Which orbitals give the best lower bound from a few operators: one O–H σ bond and two lone pairs of nitrous acid with its O1–H bond stretched to 1.95 Å

Nitrous acid (HNO₂, SMILES ON=O, with its heavy atoms numbered from the left), with its O1–H bond stretched from 0.99 to 1.95 Å. We keep 6 electrons in 4 atom-centred combinations of RHF/6-31G orbitals, and freeze the other 18. They are 1 = sp(O1→H), 2 = s(H), 3 = sp(O1), 4 = p(O1).

Let a_p and b_p remove an up and a down electron from orbital p, and E_pq = a_p†a_q + b_p†b_q. Then H = Σ h_pq E_pq + ½ Σ (pq|rs) (E_pq E_rs − δ_qr E_ps) is defined by these rounded integrals, with h_pq = h_qp and (pq|rs) = (qp|rs) = (rs|pq). Any others are set to zero. That can drop small repulsion integrals, apart from their mean field, which we add to h. With that and the rounding, this H is only a model of the active space. Energies are in millihartree.
h11 = −3891, h22 = −1948, h33 = −4281, h44 = −3684, h12 = −51, h13 = −232, h23 = −111
(11|11) = 825, (11|22) = 327, (11|33) = 708, (11|44) = 675, (22|22) = 588, (22|33) = 284, (22|44) = 285, (33|33) = 885, (33|44) = 707, (44|44) = 712
(12|12) = 8, (13|13) = 98, (14|14) = 46, (23|23) = 6, (24|24) = 4, (34|34) = 115
(11|12) = −10, (11|13) = 66, (11|23) = 3, (22|13) = 29, (22|23) = −10, (33|12) = −29, (33|13) = −33, (44|12) = −14, (44|13) = 15, (44|23) = 10
(12|13) = 8, (13|23) = −14, (14|24) = 2, (14|34) = 29, (24|34) = 10

E₀ is the lowest energy of this finite-basis H for 6 electrons with total spin 0. ⟨H⟩ is linear in the moments γ_pq = ⟨E_pq⟩ and Γ(pq|rs) = ⟨E_pq E_rs⟩ − δ_qr γ_ps, the spin-free one- and two-electron reduced density matrices (RDMs). As H is real, we can take the state to be real, with γ_pq = γ_qp and Γ(pq|rs) = Γ(rs|pq) = Γ(qp|sr). Minimizing ⟨H⟩ over all values of the moments that meet a chosen set of necessary conditions is a semidefinite program, and gives a lower bound (the variational 2-RDM method, or bootstrap).

Our operators are the excitations E_pq, the triplet excitations M_pq = √6 b_p†a_q, the singlet pairs S_pq = b_q a_p + b_p a_q, the triplet pairs T_pq = √6 a_q a_p, the hole pairs S† and T†, and c_p = √2 a_p and c†. The square roots only clear fractions. Averaging a state over all directions of its spin leaves γ and Γ unchanged, so we always do so, for trial states too. Then γ and Γ determine the averages of our operators' products. Normal ordering gives
⟨E_pq†E_rs⟩ = δ_pr γ_qs + Γ(qp|rs)
⟨M_pq†M_rs⟩ = 3δ_pr γ_qs − Γ(qp|rs) − 2Γ(qs|rp)
⟨S_pq†S_rs⟩ = Γ(pr|qs) + Γ(ps|qr)
For holes, add 2δ_pq w_rs + 2δ_rs w_pq − δ_ps w_rq − δ_rq w_ps to each Γ(pq|rs), where w = δ − γ.

The N-representability conditions that we impose are:
- Sum rules, two for the number of electrons and one for the total spin: Σ γ_pp = 6, Σ_r Γ(pq|rr) = 5γ_pq and Σ_r Γ(pr|rq) = −γ_pq.
- Box bounds: 0 ≤ γ_pp ≤ 2, 0 ≤ Γ(pp|qq) ≤ 4, and any other γ is within ±1 and Γ within ±2.
- ⟨A†A⟩ ≥ 0 for each single operator A above.
- The square O†O has ⟨O†O⟩ ≥ 0 for every real combination O of the operators in a chosen basis, so that their moment matrix ⟨A†B⟩ is positive semidefinite. It has a block for each type of operator, and the constant 1 counts as type E. Complete blocks give the P (S, T), Q (S†, T†) and G (E, M) conditions. With only two holes, Q alone would already be exact.

This H is small enough to diagonalize, so we do that first. To make a trial state, we take the main kets of the exact lowest state, and optimize and round their amplitudes. This trial state, which we don't normalize, gives an upper bound. In its kets, pq creates the singlet pair a_p†b_q† + a_q†b_p†, and pp creates a_p†b_p†.
ψ = 20|11 33 44⟩ + 19|12 33 44⟩ + 5|22 33 44⟩ − 2|11 23 44⟩ − |11 22 44⟩ − |13 22 44⟩
Its energy is U ≈ −13685.396. The orbitals hold 1.33, 0.68, 1.99 and 2.00 electrons. By the gap we mean U minus the lower bound, and by a gain or loss a rise or fall of the lower bound. We also solve with complete blocks beforehand, and use that bound and E₀ to judge our progress and decide when to stop.

We start with an empty basis. The bound is then −15700.

A complete block is the same condition in any orbitals, but a few operators are not, and nor are the box bounds. We add up to 20 operators in these orbitals, and then start again in localized orbitals and delocalized orbitals that span the same space. To set that budget, we made a first run in each set of orbitals, not shown here. Each could go past 14 operators while its gap was still large, but had to stop once it had 26 or more. They added 23, 20 and 21 respectively. We took the smallest number, but at least 14. At each step we look for single operators or small groups that would rule out the current minimizer, and shortlist them, mainly by cheap estimates that use ψ. We try each candidate by solving again, and keep the one that raises the bound most per operator. Those that we show or work through are picked afterwards: the winner, and a sample that favours large gains and violations. Choices are made before rounding, and ties or very near ties are broken arbitrarily. Gains, losses and computed bounds follow from the rounded gaps, so a very small gain or loss shows as zero. Moments, matrix entries, weights and other diagnostics are each rounded from unrounded values, so they can disagree in the last digits, or show as zero when small. Numbers are computed in floating point unless they are called proved. Proved bounds are rounded outwards, and the windows between them come from the printed numbers, as do percentages. By the minimizer we mean the optimal moments, taken near their analytic centre if they aren't unique.

The dual solution is a certificate: it writes ⟨H⟩ as the bound plus nonnegative terms, such as weighted squares. A term's slack is its value in ψ, so the slacks add up to the gap and show where the bound, or ψ, falls short. In a tight certificate, an operator's square can therefore have a large weight only if the operator nearly annihilates ψ. A certificate's split into squares isn't unique, so squares that we quote in different places can come from different splits. In tables, O combines the new operators, and perhaps some already in the basis, so that its square has a negative average at the minimizer.

Step 1. The gap is 2015. We try 22 candidates, and show 6.
Terms with most slack, taking at most one from each block: 159(2 − Γ(13|33)) has 309; 115(2 + Γ(34|34)) has 230.
The off-diagonal moments that lower the minimizer's energy most, relative to ψ, are γ13 = 0.80 (0.06 in ψ; coefficient −464 in ⟨H⟩, counting every term with this moment), Γ(11|13) = −2 (0.07 in ψ; coefficient 132 in ⟨H⟩), Γ(34|34) = −2 (0.00 in ψ; coefficient 115 in ⟨H⟩) and γ23 = 1 (−0.03 in ψ; coefficient −222 in ⟨H⟩).
add | O | ⟨O†O⟩ | in ψ | gain
E31, E33 | E31 − 0.5 E33 | −1.8 | 0.89 | 410
M11, M13 | M11 − M13 | −17 | 3.9 | 154
M11, M13, M21 | M11 − M13 + 0.8 M21 | −34 | 2.2 | 217
M13, M31 | M13 − M31 | −12 | 2.0 | 196
M31, M33 | M31 + M33 | −7.2 | 0.06 | 237
S11†, S33†, S44† | S11† + S33† + S44† | −24 | 0.1 | 518
We keep E31 and E33.

Step 2. The gap is 1605. We try 22 candidates, and show 11.
(a) The minimizer has Γ(34|34) = −2 (0.00 in ψ; coefficient 115 in ⟨H⟩), γ33 = 1.86, γ44 = 1.14, Γ(33|44) = 2 and Γ(34|43) = −1. For O = M34 − 0.8 M43,
⟨O†O⟩ = [3γ44 − 2Γ(33|44) − Γ(34|43)] + 0.64[3γ33 − 2Γ(33|44) − Γ(34|43)] + 4.8Γ(34|34) = 0.42 + 1.65 − 9.60 = −7.53, against 0.03 in ψ.
Adding M34 and M43 would constrain Γ(34|34), whose box-bound term has slack 230. They gain 187.
(b) The minimizer has Γ(11|13) = −2 (0.07 in ψ; coefficient 132 in ⟨H⟩) and Γ(12|13) = −2 (0.02 in ψ; coefficient 16 in ⟨H⟩). For A = M11, B = M13 and C = M21,
⟨A†A⟩ = 3γ11 − 3Γ(11|11) = 0
⟨A†B⟩ = 3γ13 − 3Γ(11|13) = 7.36, ⟨B†B⟩ = 3γ33 − 2Γ(11|33) − Γ(13|31) = 0
⟨A†C⟩ = −3Γ(11|12) = −6, ⟨B†C⟩ = −3Γ(12|13) = 6, ⟨C†C⟩ = 3γ11 − 2Γ(11|22) − Γ(12|21) = 3
So O = A − B + 0.8C has ⟨O†O⟩ = −32, against 2.2 in ψ.
Adding M11, M13 and M21 would constrain Γ(12|13), Γ(11|13) and Γ(11|12), whose box-bound terms have slack 32 + 16 + 9 = 57. They gain 131.
(c) The minimizer has Γ(13|13) = −2 (−0.01 in ψ; coefficient 98 in ⟨H⟩), γ11 = 2 and Γ(13|31) = −1.86. For O = E13 + E31,
⟨O†O⟩ = [γ33 + Γ(13|31)] + [γ11 + Γ(13|31)] + 2Γ(13|13) = 0.00 + 0.14 − 4.00 = −3.86, against 0.66 in ψ.
Adding E13 would constrain Γ(13|13), whose box-bound term has slack 195. It gains 201.
Gains from other candidates: E12 → 61; E13 and E21 → 326; E13 and E32 → 327; E21 → 95; E44 → 57; M12 and M32 → 25; M13, M21 and M22 → 130; S11†, S33† and S44† → 518.
We keep E13, which moves an electron from sp(O1) to sp(O1→H).

Steps 3 to 14, showing only what we keep:
step | gap | add | O | ⟨O†O⟩ | in ψ | gain
3 | 1404 | E12, E32 | E12 + E31 − E32 | −12 | 1.6 | 265
4 | 1139 | E22 | E22 − 0.9 E31 − 0.7 E13 | −4.9 | 0.89 | 123
5 | 1016 | E23 | E23 + E32 − 0.8 E22 | −5.5 | 1.7 | 165
6 | 851 | M34, M41, M43 | M34 − 0.9 M41 − 0.9 M43 | −27 | <0.1 | 359
7 | 492 | M14 | M41 − 0.9 M14 | −9.4 | 1.6 | 108
8 | 384 | M42 | M42 − M43 | −12 | 0 | 90
9 | 293.5 | M24 | M42 − 0.8 M24 | −7.4 | 2.5 | 61.9
10 | 231.6 | E11 | E32 + 0.9 E11 − 0.5 E33 | −3.8 | 0.17 | 48.7
11 | 182.9 | E21 | E12 + 0.9 E21 − 0.6 E33 | −3.8 | 0.87 | 52.1
12 | 130.8 | S14†, S34† | S14† + S34† | −1.7 | 0 | 82.5
13 | 48.3 | M12, M22 | M12 + 0.3 M22 | −0.30 | 0.016 | 22.5
14 | 25.80 | 1 | E31 + 0.8 E11 + 0.8 E32 + 0.3 E21 − 1.4 | −0.059 | 0.020 | 9.12

With 20 operators added, the bound is −13702.08 and the gap is 16.68.

The sum-of-squares certificate for the conditions that we chose, rounded to rational numbers and verified in exact arithmetic, proves E₀ ≥ −13702.08. These are some of its main squares:
weight | operator | slack
297 | E31 + 0.43 E11 + 0.27 E22 − 1.2 + … | 6.3
149 | E22 + 0.62 E12 + 0.35 E32 − 1.02 + … | 4.0
97 | M12 + 0.24 M22 | 1.2
The sum E11 + E22 counts the electrons in sp(O1→H) and s(H) together, and that number fluctuates much less than its parts: its variance is 0.012 in ψ, against 0.26 for E11 alone.
To see why M12 and M22 go together, note that M12|22 33 44⟩ = −M22|12 33 44⟩. These kets have amplitudes 5 and 19 in ψ, so they cancel in M12 + 0.26 M22. Its square averages to 0.012 in ψ, against 0.13 for M12 alone.

With the trial state, we have proved −13702.08 ≤ E₀ ≤ −13685.39, a window of 16.69. Our earlier diagonalization gave E₀ ≈ −13685.52, so the lower bound is off by 16.56 and the upper by 0.13.

Now take localized orbitals. In terms of the first set of orbitals χ, they are:
1 = σ(O1–H) ≈ 0.87χ1 + 0.50χ2
2 = sp(O1) ≈ χ3
3 = p(O1) ≈ χ4
4 = σ*(O1–H) ≈ 0.50χ1 − 0.87χ2
The integrals are rounded afresh, so E₀ may change a little:
h11 = −3457, h22 = −4282, h33 = −3684, h44 = −2381, h12 = −249, h14 = −812, h24 = −36
(11|11) = 619, (11|22) = 578, (11|33) = 567, (11|44) = 466, (22|22) = 886, (22|33) = 707, (22|44) = 413, (33|33) = 712, (33|44) = 393, (44|44) = 516
(12|12) = 63, (13|13) = 38, (14|14) = 147, (23|23) = 115, (24|24) = 40, (34|34) = 12
(11|12) = 54, (11|14) = 131, (11|24) = 33, (22|12) = −31, (22|14) = 197, (22|24) = −14, (33|12) = 16, (33|14) = 175, (33|24) = 2, (44|12) = 25, (44|14) = −24, (44|24) = 21
(12|14) = 13, (12|24) = 46, (13|23) = 30, (13|34) = 17, (14|24) = 3, (23|34) = 7

As before, we first diagonalize H, solve with complete blocks, and make a trial state:
ψ = 100|11 22 33⟩ − 24|22 33 44⟩ − 10|14 22 33⟩ − 6|12 33 44⟩ + 5|11 24 33⟩ − 3|11 33 44⟩
Its energy is U ≈ −13689.548, and its correlation energy, counted from its first ket, is 37. The orbitals hold 1.87, 1.99, 2.00 and 0.14 electrons.

With the same starting basis, the bound is −17235.

Step 1. The gap is 3545. We try 22 candidates, and show 7.
Terms with most slack: 347(2 − Γ(14|44)) has 676; 169(2 − Γ(12|22)) has 332.
Off the diagonal, the energy is lowered most by Γ(14|22) = −2 (−0.27 in ψ; coefficient 394 in ⟨H⟩), Γ(14|33) = −2 (−0.27 in ψ; coefficient 350 in ⟨H⟩) and γ12 = 0.80 (0.04 in ψ; coefficient −498 in ⟨H⟩).
add | O | ⟨O†O⟩ | in ψ | gain
M11, M12 | M11 − M12 | −17 | 0.3 | 106
M11, M12, M14 | M11 − M12 + 0.9 M14 | −38 | 0.9 | 427
M12, M22 | M12 + M22 | −12 | 0.2 | 340
M13, M32, M34 | M13 − M32 − M34 | −36 | 0.4 | 224
M14, M44 | M14 + M44 | −12 | 0.1 | 828
S14, S44 | S14 − S44 | −8.0 | 0.09 | 828
S14†, S44† | S14† − 0.6 S44† | −3.4 | 0.92 | 478
We keep M14 and M44. The new certificate has M14 in the square of M14 + 0.64 M44, with weight 108.

Step 2. The gap is 2717. We try 22 candidates, and show 13.
(a) The minimizer has Γ(12|22) = 2 (0.04 in ψ; coefficient −62 in ⟨H⟩) and Γ(11|24) = −2 (0.17 in ψ; coefficient 66 in ⟨H⟩). For A = M12, B = M14 and C = M22,
⟨A†A⟩ = 3γ22 − 2Γ(11|22) − Γ(12|21) = 0
⟨A†B⟩ = 3γ24 − 2Γ(11|24) − Γ(12|41) = 6, ⟨B†B⟩ = 3γ44 − 2Γ(11|44) − Γ(14|41) = 0
⟨A†C⟩ = −3Γ(12|22) = −6, ⟨B†C⟩ = −2Γ(12|24) − Γ(14|22) = 6, ⟨C†C⟩ = 3γ22 − 3Γ(22|22) = 0
So O = A − B + C has ⟨O†O⟩ = −36, against 0.6 in ψ.
Adding M12 and M22 would constrain Γ(12|22), Γ(12|24), Γ(14|22), Γ(11|24) and 2 more, whose box-bound terms have slack 332 + 123 + 108 + 104 + 114 = 781. They gain 693, and separately they gain 127 and 225.
(b) The minimizer has Γ(11|12) = −2 (0.01 in ψ; coefficient 108 in ⟨H⟩), Γ(12|22) = 2 (0.04 in ψ; coefficient −62 in ⟨H⟩), γ12 = 0.80 (0.04 in ψ; coefficient −498 in ⟨H⟩), γ11 = 2, γ22 = 2, Γ(11|11) = 2, Γ(11|22) = 4, Γ(12|21) = −2 and Γ(22|22) = 2. For O = M12 − 0.8 M11 + 0.6 M22,
⟨O†O⟩ = [3γ22 − 2Γ(11|22) − Γ(12|21)] + 0.64[3γ11 − 3Γ(11|11)] + 0.36[3γ22 − 3Γ(22|22)] − 1.6[3γ12 − 3Γ(11|12)] − 3.6Γ(12|22) + 0.96[Γ(11|22) + 2Γ(12|21)] = 0.00 + 0.00 + 0.00 − 13.44 − 7.20 + 0.00 = −20.64, against 0.2 in ψ.
Adding M11, M12 and M22 would constrain Γ(12|22), Γ(11|14), Γ(12|24), Γ(14|22) and 3 more, whose box-bound terms have slack 332 + 226 + 123 + 108 + 218 = 1007. They gain 916, and separately they gain 280, 127 and 225.
Gains from other candidates: E12, E21 and E22 → 518; E21, E22 and E24 → 636; M11 → 280; M11 and M12 → 607; M11 and M21 → 404; M21 → 87; M22 → 225; M24 → 92; M41 → 241; S12† and S22† → 171; S12† and S24† → 240.
We keep M12 and M22. The operator M12 + 3.3 M22 puts an electron into the combination of orbitals φ1 + 3.3φ2 (where φ_p is orbital p), which already holds 2.00 electrons. So its square averages to only 0.033 in ψ, against 0.37 for M12 alone. The new certificate has M12 in the square of M22 + 0.82 M12 − 0.39 M14 + 0.31 M44, with weight 35, and its cross terms with M12 supply 22 of the coefficient 26 of Γ(12|41) in ⟨H⟩.

Step 3. The gap is 2024. We try 22 candidates, and show 8.
Terms with most slack: 115(2 + Γ(23|23)) has 230; 147(2 + Γ(14|14)) has 229.
Off the diagonal, the energy is lowered most by Γ(14|22) = −2 (−0.27 in ψ; coefficient 394 in ⟨H⟩), Γ(14|33) = −2 (−0.27 in ψ; coefficient 350 in ⟨H⟩) and γ12 = 1 (0.04 in ψ; coefficient −498 in ⟨H⟩).
add | O | ⟨O†O⟩ | in ψ | gain
E23, E31, E34 | E31 + E34 + 0.9 E23 | −12 | <0.1 | 268
E23, E32 | E23 + E32 | −4.0 | 0.01 | 230
M11 | M11 + M14 | −12 | 0.7 | 223
M21 | M12 − M21 | −12 | 0.5 | 400
M24 | M22 + M24 | −16 | <0.1 | 410
M33 | M14 − M33 | −12 | 0.3 | 223
S13, S34 | S34 + 0.8 S13 | −5.1 | 1.1 | 125
S12†, S22† | S12† + S22† | −4.0 | <0.01 | 222
We keep M24, which moves an electron from σ*(O1–H) to sp(O1) and flips its spin. Since M24 puts an electron into the nearly full sp(O1), it nearly annihilates ψ, and its square averages to only 0.025 there. The new certificate has M24 in the square of M24 + 0.15 M14 − 0.14 M12 + 0.05 M22 + …, with weight 113, and its cross terms with M24 supply all of the coefficient 92 of Γ(12|42) in ⟨H⟩.

Steps 4 to 14, showing only what we keep:
step | gap | add | O | ⟨O†O⟩ | in ψ | gain
4 | 1614 | M21 | M12 − M21 | −12 | 0.5 | 403
5 | 1211 | M11 | M11 + 0.9 M14 | −7.3 | 0.59 | 280
6 | 931 | M41 | M24 − 0.9 M41 | −9.1 | 5.1 | 217
7 | 714 | E13, E23, E32 | E32 + 0.9 E23 + 0.8 E13 | −7.2 | 0.04 | 389
8 | 325 | M42 | M24 − 0.9 M42 | −9.1 | 4.2 | 81
9 | 244.3 | E31, E43 | E31 + 0.8 E13 + 0.7 E43 | −5.0 | 1.1 | 157.5
10 | 86.8 | E34 | E34 + E43 + 0.8 E13 | −3.0 | 2.2 | 33.7
11 | 53.1 | S14†, S44† | S14† − S44† | −2.5 | 3.0 | 36.2
12 | 16.92 | S33† | S33† + 0.5 S44† | −0.88 | 0.92 | 5.59
13 | 11.33 | S22† | S22† + S33† | −0.23 | 0.003 | 7.13
14 | 4.20 | S11† | S33† + 0.8 S11† + 0.2 S44† | −0.29 | <0.001 | 3.28

With 20 operators added, the bound is −13690.464 and the gap is 0.916.

The sum-of-squares certificate for the conditions that we chose, rounded to rational numbers and verified in exact arithmetic, proves E₀ ≥ −13690.465. These are some of its main squares:
weight | operator | slack
116 | M14 + 0.7 M44 − 0.2 M41 + 0.19 M11 + … | 0.36
66 | S14† − 0.18 S11† − 0.15 S44† | 0.003
61 | M11 − 0.51 M22 − 0.39 M12 − 0.09 M41 + … | 0.02
Note that M14|22 33 44⟩ = −M41|11 22 33⟩. These kets have amplitudes −24 and 100 in ψ, so they cancel in M14 − 0.24 M41. Its square averages to 0.021 in ψ, against 0.34 for M14 alone.

With the trial state, we have proved −13690.465 ≤ E₀ ≤ −13689.548, a window of 0.917, or 2.5% of ψ's correlation energy. Our earlier diagonalization gave E₀ ≈ −13689.620, so the lower bound is off by 0.845 and the upper by 0.072.

Now take delocalized orbitals. In terms of the first set of orbitals χ, they are:
1 = σ(O1–H) + sp(O1) ≈ 0.37χ1 + 0.22χ2 + 0.90χ3
2 = p(O1) ≈ χ4
3 = σ(O1–H) − sp(O1) ≈ 0.78χ1 + 0.44χ2 − 0.43χ3
4 = σ*(O1–H) ≈ 0.50χ1 − 0.87χ2
The integrals are rounded afresh, so E₀ may change a little:
h11 = −4321, h22 = −3684, h33 = −3417, h44 = −2381, h13 = 167, h14 = −384, h34 = −716
(11|11) = 797, (11|22) = 693, (11|33) = 635, (11|44) = 442, (22|22) = 712, (22|33) = 581, (22|44) = 393, (33|33) = 595, (33|44) = 437, (44|44) = 516
(12|12) = 124, (13|13) = 119, (14|14) = 63, (23|23) = 29, (24|24) = 12, (34|34) = 125
(11|13) = −47, (11|14) = 112, (11|34) = 162, (22|13) = −44, (22|14) = 77, (22|34) = 157, (33|13) = −42, (33|14) = 47, (33|34) = 126, (44|13) = 36, (44|14) = 9, (44|34) = −30
(12|23) = −12, (12|24) = 14, (13|14) = 35, (13|34) = −37, (14|34) = 44, (23|24) = 13

As before, we first diagonalize H, solve with complete blocks, and make a trial state:
ψ = 100|11 22 33⟩ − 25|11 22 44⟩ − 11|11 22 34⟩ + 5|13 22 44⟩ − 3|22 33 44⟩
Its energy is U ≈ −13685.502, and its correlation energy, counted from its first ket, is 38. The orbitals hold 1.99, 2.00, 1.86 and 0.15 electrons.

With the same starting basis, the bound is −17596.

Step 1. The gap is 3910. We try 22 candidates, and show 9.
Terms with most slack: 336(2 − Γ(34|44)) has 655; 142(2 + Γ(13|44)) has 277; 124(2 + Γ(12|12)) has 248.
(a) The minimizer has Γ(14|44) = 2 (0.01 in ψ; coefficient 18 in ⟨H⟩) and Γ(34|44) = 2 (0.05 in ψ; coefficient −60 in ⟨H⟩). For A = S14, B = S34, C = S44 and D = S33,
⟨A†A⟩ = Γ(11|44) + Γ(14|41) = 0
⟨A†B⟩ = Γ(13|44) + Γ(14|43) = −4, ⟨B†B⟩ = Γ(33|44) + Γ(34|43) = 0
⟨A†C⟩ = 2Γ(14|44) = 4, ⟨B†C⟩ = 2Γ(34|44) = 4, ⟨C†C⟩ = 2Γ(44|44) = 0
⟨A†D⟩ = 2Γ(13|43) = 4, ⟨B†D⟩ = 2Γ(33|34) = 4, ⟨C†D⟩ = 2Γ(34|34) = −4, ⟨D†D⟩ = 2Γ(33|33) = 4
So O = A + B − C − 0.8D has ⟨O†O⟩ = −41, against 1.7 in ψ.
Adding S14, S33, S34 and S44 would constrain Γ(34|44), Γ(13|44), Γ(14|43), Γ(34|34) and 3 more, whose box-bound terms have slack 655 + 277 + 213 + 193 + 373 = 1711. They gain 2027.
(b) The minimizer has Γ(34|44) = 2 (0.05 in ψ; coefficient −60 in ⟨H⟩), γ44 = 0, Γ(33|44) = 0, Γ(34|43) = 0 and Γ(44|44) = 0. For O = M34 + M44,
⟨O†O⟩ = [3γ44 − 2Γ(33|44) − Γ(34|43)] + [3γ44 − 3Γ(44|44)] − 6Γ(34|44) = 0.00 + 0.00 − 12.00 = −12.00, against 0.1 in ψ.
Adding M34 and M44 would constrain Γ(34|44), whose box-bound term has slack 655. They gain 755.
(c) The minimizer has Γ(13|22) = 2 (−0.05 in ψ; coefficient −88 in ⟨H⟩), Γ(12|23) = 2 (0.03 in ψ; coefficient −24 in ⟨H⟩), γ11 = 2, γ13 = 0, γ33 = 2, Γ(11|22) = 4, Γ(12|21) = −2, Γ(22|33) = 4 and Γ(23|32) = −2. For O = M21 + M23,
⟨O†O⟩ = [3γ11 − 2Γ(11|22) − Γ(12|21)] + [3γ33 − 2Γ(22|33) − Γ(23|32)] + 2[3γ13 − Γ(12|23) − 2Γ(13|22)] = 0.00 + 0.00 − 12.00 = −12.00, against 0 in ψ.
Adding M21 and M23 would constrain Γ(13|22) and Γ(12|23), whose box-bound terms have slack 36 + 13 = 49. They gain 38. The new minimizer satisfies this square mainly by moving Γ(12|23) from 2 to −2.
Gains from other candidates: E13, E31, E34 and E44 → 1251; M11, M14, M31 and M44 → 884; M13, M14 and M44 → 822; M14 and M34 → 430; S14, S34 and S44 → 1515; S11†, S14†, S22† and S34† → 1273.
We keep S14, S33, S34 and S44. Note that S44|11 22 44⟩ = S33|11 22 33⟩. These kets have amplitudes −25 and 100 in ψ, so they cancel in S44 + 0.25 S33. Its square averages to 0.022 in ψ, against 0.25 for S44 alone. The new certificate has S33 in the square of S44 − 0.95 S34 − 0.59 S14 + 0.42 S33, with weight 75, and its cross terms with S33 supply all of the coefficient 125 of Γ(34|34) in ⟨H⟩.

Step 2. The gap is 1883. We try 22 candidates, and show 8.
Terms with most slack: 124(2 + Γ(12|12)) has 248; 119(2 + Γ(13|13)) has 240; 102(2 − Γ(13|34)) has 206.
Off the diagonal, the energy is lowered most by Γ(11|34) = −2 (−0.30 in ψ; coefficient 324 in ⟨H⟩), Γ(22|34) = −2 (−0.30 in ψ; coefficient 314 in ⟨H⟩), Γ(11|14) = −2 (0.01 in ψ; coefficient 224 in ⟨H⟩) and Γ(12|12) = −2 (0.00 in ψ; coefficient 124 in ⟨H⟩).
add | O | ⟨O†O⟩ | in ψ | gain
E12, E21 | E12 + 0.8 E21 | −2.7 | 0.01 | 233
M12, M21 | M12 − 0.8 M21 | −8.2 | 0.02 | 241
M13, M33, M41 | M13 − M33 − 0.8 M41 | −29 | 3.6 | 377
S11 | S11 + S14 + S34 | −12 | 4.1 | 292
S13 | S13 − 0.9 S34 + 0.8 S44 | −12 | 1.6 | 441
S22 | S22 + 0.9 S14 + 0.9 S34 | −12 | 4.1 | 139
S11†, S22†, S33† | S11† + S33† + 0.9 S22† | −21 | 0.3 | 539
S13†, S34† | S13† − S34† | −7.4 | 0.09 | 310
We keep S13, which takes a singlet pair from σ(O1–H) + sp(O1) and σ(O1–H) − sp(O1).

Step 3. The gap is 1442. We try 22 candidates, and show 10.
(a) The minimizer has Γ(24|24) = −2 (0.00 in ψ; coefficient 12 in ⟨H⟩), Γ(22|22) = 0 (2.00 in ψ) and Γ(44|44) = 0.52. For O = S22 + 0.9 S44,
⟨O†O⟩ = 2Γ(22|22) + 1.62Γ(44|44) + 3.6Γ(24|24) = 0.00 + 0.84 − 7.20 = −6.36, against 4.2 in ψ.
Adding S22 would constrain Γ(23|23), Γ(12|42), Γ(23|24), Γ(12|32) and Γ(24|24), whose box-bound terms have slack 58 + 56 + 52 + 48 + 24 = 238. It gains 208.
(b) The minimizer has Γ(11|14) = −2 (0.01 in ψ; coefficient 224 in ⟨H⟩), Γ(13|14) = −2 (−0.01 in ψ; coefficient 70 in ⟨H⟩), Γ(13|44) = −2 (−0.05 in ψ; coefficient 72 in ⟨H⟩), Γ(11|11) = 2, Γ(11|44) = 2.52, Γ(14|41) = −1.26, Γ(14|43) = 0.74, Γ(33|44) = 2.52 and Γ(34|43) = −1.26. For O = S11 + S14 + S34,
⟨O†O⟩ = 2Γ(11|11) + [Γ(11|44) + Γ(14|41)] + [Γ(33|44) + Γ(34|43)] + 4Γ(11|14) + 4Γ(13|14) + 2[Γ(13|44) + Γ(14|43)] = 4.00 + 1.26 + 1.26 − 8.00 − 8.00 − 2.52 = −12.00, against 4.1 in ψ.
Adding S11 would constrain Γ(13|13), Γ(13|14), Γ(14|14) and Γ(11|14), whose box-bound terms have slack 240 + 140 + 123 + 74 = 577. It gains 352.
(c) The minimizer has Γ(13|13) = −2 (0.01 in ψ; coefficient 119 in ⟨H⟩), Γ(12|12) = −2 (0.00 in ψ; coefficient 124 in ⟨H⟩), Γ(23|23) = −2 (0.00 in ψ; coefficient 29 in ⟨H⟩), γ11 = 2, γ22 = 0.74, γ33 = 2 and Γ(33|33) = 2. For O = S11† + S33† + 0.9 S22†,
⟨O†O⟩ = [4 − 4γ11 + 2Γ(11|11)] + [4 − 4γ33 + 2Γ(33|33)] + 0.81[4 − 4γ22 + 2Γ(22|22)] + 4Γ(13|13) + 3.6Γ(12|12) + 3.6Γ(23|23) = 0.00 + 0.00 + 0.84 − 8.00 − 7.20 − 7.20 = −21.56, against 0.3 in ψ.
Adding S11†, S22† and S33† would constrain Γ(12|12), Γ(13|13) and Γ(23|23), whose box-bound terms have slack 248 + 240 + 58 = 546. They gain 540.
Gains from other candidates: E12 and E21 → 233; M12 and M21 → 239; M12 and M32 → 27; M13 and M31 → 238; M13, M31 and M41 → 405; M14 and M31 → 140; S11† and S22† → 244.
We keep S11, which takes a singlet pair from σ(O1–H) + sp(O1). The new certificate has S11 in the square of S11 + 0.69 S33 + 0.4 S34 + 0.36 S44 + …, with weight 43, and its cross terms with S11 supply all of the coefficient 70 of Γ(13|14) in ⟨H⟩.

Steps 4 to 13, showing only what we keep:
step | gap | add | O | ⟨O†O⟩ | in ψ | gain
4 | 1090 | S22 | S22 + 0.7 S11 + 0.7 S33 | −11 | 7.8 | 370
5 | 720 | E13, E14, E31, E44 | E13 + 0.9 E31 + 0.8 E44 + 0.5 E14 | −12 | 0.2 | 238
6 | 482 | E34 | E31 − E34 | −3.9 | 0.33 | 93
7 | 389 | S11†, S22† | S11† + S22† | −7.8 | <0.01 | 161
8 | 227.5 | 1 | E34 − 0.4 E44 + 0.7 | −0.92 | 0.36 | 77.9
9 | 149.6 | S33† | S22† + 0.9 S33† | −6.1 | 0.19 | 28.4
10 | 121.2 | S14† | S14† + 0.9 S22† | −1.8 | 0 | 38.9
11 | 82.3 | S13† | S13† − S22† | −4.1 | 0.01 | 18.4
12 | 63.9 | S34† | S34† − 0.9 S33† | −1.2 | 0.41 | 25.4
13 | 38.5 | S44† | S34† − 0.7 S33† − 0.5 S44† | −1.2 | 0.17 | 30.8

With 20 operators added, the bound is −13693.20 and the gap is 7.70.

The sum-of-squares certificate for the conditions that we chose, rounded to rational numbers and verified in exact arithmetic, proves E₀ ≥ −13693.21. These are some of its main squares:
weight | operator | slack
261 | S13† − 0.1 S34† + 0.06 S44† + … | 0.02
119 | S34 − 0.73 S44 + 0.37 S14 − 0.08 S33 + … | 0.5
43 | S44 + 0.32 S33 − 0.17 S14 + 0.07 S13 + … | 0.9
Note that S13†|13 22 44⟩ = −S44†|11 22 33⟩. These kets have amplitudes 5 and 100 in ψ, so they cancel in S13† + 0.05 S44†. Its square averages to 0 in ψ, against 0.0092 for S13† alone.

With the trial state, we have proved −13693.21 ≤ E₀ ≤ −13685.50, a window of 7.71, or 20% of ψ's correlation energy. Our earlier diagonalization gave E₀ ≈ −13685.59, so the lower bound is off by 7.62 and the upper by 0.09.

Each set of orbitals has its own trial state, and complete blocks would leave them gaps of 0.122, 0.072 and 0.088. So to compare them, we give how far each gap is above that:
operators added, at most | atom-centred orbitals | localized orbitals | delocalized orbitals
0 | 2015 | 3545 | 3910
4 | 1404 | 2024 | 1883
8 | 851 | 714 | 720
12 | 293.4 | 244.2 | 389
16 | 130.7 | 53.0 | 121.1
20 | 16.56 | 0.844 | 7.61